Consistent marginals for the spin-(3/2, ½, ½, ½, ½, 3/2) Heisenberg para-phenylene chain

Each cell n ∈ ℤ has spins aₙ, bₙ, cₙ, dₙ, fₙ and gₙ of lengths 3/2, ½, ½, ½, ½ and 3/2 (ħ = 1), and

H = Σₙ [aₙ·bₙ + aₙ·cₙ + bₙ·dₙ + cₙ·fₙ + dₙ·gₙ + fₙ·gₙ + 2 gₙ·aₙ₊₁].

Bound the ground-state energy per cell, e, by requiring a cluster's density matrix to look translation invariant.

Gaps and percentages come from the printed, rounded numbers.

On the consecutive sites b₁, c₁, d₁, f₁, g₁, a₂, b₂, c₂ (written b₁…c₂), sharing each term equally among its copies gives

K = a₂·b₂ + a₂·c₂ + b₁·d₁ + c₁·f₁ + d₁·g₁ + f₁·g₁ + 2 g₁·a₂,

whose translates add up to H. The lowest sectors of K begin at −10.618 for total spin 0 (20 multiplets), −11.0579 for 1 (49) and −9.841 for 2 (55). So e ≥ −11.0579 (bounds are verified and rounded outwards). Averaged over translations, the true state has the same reduced density matrix (marginal) on b₁c₁ and b₂c₂, and minimizing ⟨K⟩ under that condition raises the bound to −11.0046. To see what matters, each row below requires one more operator to have the same mean on all its copies in the cluster. Each was picked for its gain and simplicity, from up to 13 tried at that step.

operator | copies' means in the previous optimal density matrix | e ≥ | part of the full gain so far
bₙ·cₙ | 0.192, 0.250 | −11.0046 | 100%

The multipliers of these conditions add terms that cancel between translates. Rounded, they give the certificate

K′ = a₂·b₂ + a₂·c₂ + b₁·d₁ + c₁·f₁ + d₁·g₁ + f₁·g₁ + 2 g₁·a₂ − 1.4 b₁·c₁ + 1.4 b₂·c₂.

The lowest sectors of K′ begin at −10.970 for total spin 0, −11.00543 for 1 and −9.839 for 2. So e ≥ −11.0055. The last row's −11.0046 uses the multipliers before rounding, in a separate certificate.

Matrix-product states of bond dimension χ give e ≤ −9.988 (χ = 2), −10.684 (χ = 4), −10.813 (χ = 8), −10.836 (χ = 16) and −10.840 (χ = 32). The best product state found has −8.000, so the correlation energy is about 2.840. The table's three lower bounds impose no condition, equal means for the terms of H, and equal marginals. The gap from the third to −10.840 is given relative to the correlation energy.

best cluster tried of each length | states | no condition | terms of H | marginals | gap | time
a₁…a₂ | 1024 | −11.422 | −11.422 | −11.422 | 20% | 0.9 s
b₁…c₂ | 1024 | −11.0579 | −11.0579 | −11.0046 | 5.8% | 0.7 s
a₁…c₂ | 4096 | −11.116 | −11.048 | −11.003 | 5.7% | 3 s
b₁…f₂ | 4096 | −10.989 | −10.989 | −10.989 | 5.2% | 2 s

Hence −10.989 ≤ e ≤ −10.840. The lower bound comes from the marginals on b₁…f₂, by a separate certificate that is not printed. On b₁…f₂, operators outside H add nothing to the digits of −10.989.

uncertified mean | optimum on 8 spins | on 10 | trial state
aₙ·bₙ | −0.954 | −0.923 | −0.907
aₙ·cₙ | −0.954 | −0.923 | −0.907
bₙ·dₙ | −0.434 | −0.418 | −0.365
cₙ·fₙ | −0.434 | −0.418 | −0.365
dₙ·gₙ | −0.892 | −0.923 | −0.907
fₙ·gₙ | −0.892 | −0.923 | −0.907
gₙ·aₙ₊₁ | −3.221 | −3.230 | −3.241
bₙ·cₙ | 0.226 | 0.227 | 0.233

With coefficient g on O = gₙ·aₙ₊₁, equal marginals within b₁…f₂ and freshly optimized trial states with χ ≤ 16 give:

g | e ≥ | e ≤ | product state | gap | ⟨O⟩ at the optimum | in the trial state
0.5 | −6.479 | −6.355 | −4.625 | 7.2% | −2.639 | −2.555
1 | −7.882 | −7.725 | −5.750 | 7.9% | −2.943 | −2.900
2 | −10.989 | −10.836 | −8.000 | 5.4% | −3.230 | −3.240
3 | −14.299 | −14.150 | −10.250 | 3.8% | −3.379 | −3.379
4 | −17.731 | −17.581 | −12.500 | 3.0% | −3.478 | −3.476